The order of the low levels of LiHeH₂⁵⁺ (line with spacings R, 3R/2 and R, R = 1.25 bohr)

Two electrons move in the continuum around fixed nuclei: He, Li, H(1) and H(2) lie on a line in that order, with spacings R, 3R/2 and R, where R = 1.25. In atomic units Ĥ = h₁ + h₂ + 1/r₁₂, with h = −∇²/2 − 2/r_He − 3/r_Li − 1/r_H(1) − 1/r_H(2). Energies omit the nuclear repulsion, 1/1.25 + 6/1.25 + 3/1.875 + 2/3.125 + 3/3.125 + 2/4.375 ≈ 9.257. The point group is C∞v, of whose rotations about the z axis only multiples of 45° are used to sort the states. Levels are numbered 1¹Σ⁺, 2¹Σ⁺, … in each sector. How much of their order can be proved?

Bounds are rounded outwards (lower ones down, upper ones up). Gaps come from the printed numbers.

The states of h below −1.49 are counted by the eigenvalues above 1 of its Birman–Schwinger kernel. Expanding that in 1540 Sturmians, with a bound on the rest, shows that eigenvalue number 19 is at most 0.957, so there are only 18: 8×σ + 4×π + δ. Gaussian orbitals |i⟩ approximate those, and 3×π + 6×σ + δ more allow for correlation. Bounds on their residuals prove h ≥ Σ eᵢ|i⟩⟨i| − 1.49(1 − P), where P projects on all 32. These are the main ones used below, with their radius about the centre of charge, their mean inverse distance from each kind of centre (which shows where they sit) and their e:

orbital | √⟨r²⟩ | ⟨1/r_He⟩ | ⟨1/r_Li⟩ | ⟨1/r_H(1)⟩ | ⟨1/r_H(2)⟩ | e
1σ | 0.740 | 0.89 | 2.93 | 0.52 | 0.31 | −7.005
2σ | 1.63 | 2.09 | 1.03 | 0.37 | 0.25 | −4.638
3σ | 1.71 | 0.41 | 0.71 | 1.24 | 0.67 | −3.389
1π | 1.51 | 0.70 | 0.92 | 0.45 | 0.29 | −3.129
4σ | 2.2 | 0.45 | 0.69 | 0.67 | 0.71 | −2.599
5σ | 2.2 | 0.67 | 0.66 | 0.54 | 0.55 | −2.301
2π | 2.1 | 0.54 | 0.55 | 0.53 | 0.37 | −2.198
6σ | 2.9 | 0.69 | 0.54 | 0.32 | 0.32 | −2.016

Without repulsion a configuration has its bare energy, the sum of its e. A state with an electron outside P is only known to lie above −7.005 − 1.49 = −8.495, a ceiling on every bound from these orbitals. Bazley's projection restores part of the repulsion: by Cauchy–Schwarz, 1/r₁₂ is at least the operator that is (Q r₁₂ Q)⁻¹ on a set Q of configurations and 0 elsewhere, so that replacement lowers every level. Here Q holds all 1024 products, and the true Ĥ in the same space gives upper bounds (25 s). Each gap is relative to the level's distance below the one-electron ion at −7.001.

level | leading configuration (uncertified) | its bare energy | lower | upper | gap
1¹Σ⁺ | (1σ)² 95% | −7.005 − 7.005 = −14.010 | −12.477 | −12.343 | 2.5%
1³Σ⁺ | 1σ 2σ over 99% | −7.005 − 4.638 = −11.643 | −10.871 | −10.853 | 0.47%
2¹Σ⁺ | 1σ 2σ 94% | −7.005 − 4.638 = −11.643 | −10.654 | −10.584 | 2.0%
2³Σ⁺ | 1σ 3σ 96% | −7.005 − 3.389 = −10.394 | −9.850 | −9.839 | 0.39%
3¹Σ⁺ | 1σ 3σ 91% | −7.005 − 3.389 = −10.394 | −9.808 | −9.784 | 0.86%
1³Π | 1σ 1π 97% | −7.005 − 3.129 = −10.134 | −9.387 | −9.369 | 0.76%
1¹Π | 1σ 1π 94% | −7.005 − 3.129 = −10.134 | −9.303 | −9.268 | 1.5%
3³Σ⁺ | 1σ 4σ 93% | −7.005 − 2.599 = −9.604 | −9.079 | −9.065 | 0.68%
4¹Σ⁺ | 1σ 4σ 86% | −7.005 − 2.599 = −9.604 | −9.017 | −8.979 | 1.9%
4³Σ⁺ | 1σ 5σ 86% | −7.005 − 2.301 = −9.306 | −8.765 | −8.740 | 1.4%
5¹Σ⁺ | 1σ 5σ 79% | −7.005 − 2.301 = −9.306 | −8.757 | −8.730 | 1.6%
2³Π | 1σ 2π 96% | −7.005 − 2.198 = −9.203 | −8.708 | −8.686 | 1.3%
2¹Π | 1σ 2π 96% | −7.005 − 2.198 = −9.203 | −8.704 | −8.681 | 1.4%
5³Σ⁺ | 1σ 6σ 91% | −7.005 − 2.016 = −9.021 | −8.569 | −8.539 | 2.0%

The same calculation puts every other level at −8.531 or above, so exactly 5·1 + 2·2 + 5·3 + 2·6 = 36 states lie lower, counting each level's spin and spatial degeneracy. The proved order is 1¹Σ⁺ < 1³Σ⁺ < 2¹Σ⁺ < 2³Σ⁺ < 3¹Σ⁺ < 1³Π < 1¹Π < 3³Σ⁺ < 4¹Σ⁺ < {4³Σ⁺, 5¹Σ⁺} < {2³Π, 2¹Π} < 5³Σ⁺, with overlapping enclosures in braces.

Separate Temple–Lehmann bounds with correlated Gaussians narrow 1¹Σ⁺ to [−12.3528787, −12.3528487], 1³Σ⁺ to [−10.8546223, −10.8545331] and 1³Π to [−9.372963, −9.372210].

Where one configuration makes up at least half of both a triplet and a singlet of the same symmetry, the best of these enclosures test Hund's rule. The means are those of the pure configuration in each spin:

configuration | levels | ⟨r₁₂⟩ | ⟨1/r₁₂⟩ | singlet − triplet | lower level
1σ 2σ | 1³Σ⁺, 2¹Σ⁺ | 1.41, 1.23 | 0.801, 1.09 | [0.2005331, 0.2706223] | triplet
1σ 3σ | 2³Σ⁺, 3¹Σ⁺ | 1.99, 1.96 | 0.586, 0.675 | [0.031, 0.066] | triplet
1σ 1π | 1³Π, 1¹Π | 1.47, 1.35 | 0.802, 0.963 | [0.069210, 0.104963] | triplet
1σ 4σ | 3³Σ⁺, 4¹Σ⁺ | 2.23, 2.21 | 0.554, 0.648 | [0.048, 0.100] | triplet
1σ 5σ | 4³Σ⁺, 5¹Σ⁺ | 2.14, 2.11 | 0.602, 0.665 | [−0.017, 0.035] | undecided
1σ 2π | 2³Π, 2¹Π | 2.14, 2.14 | 0.541, 0.553 | [−0.018, 0.027] | undecided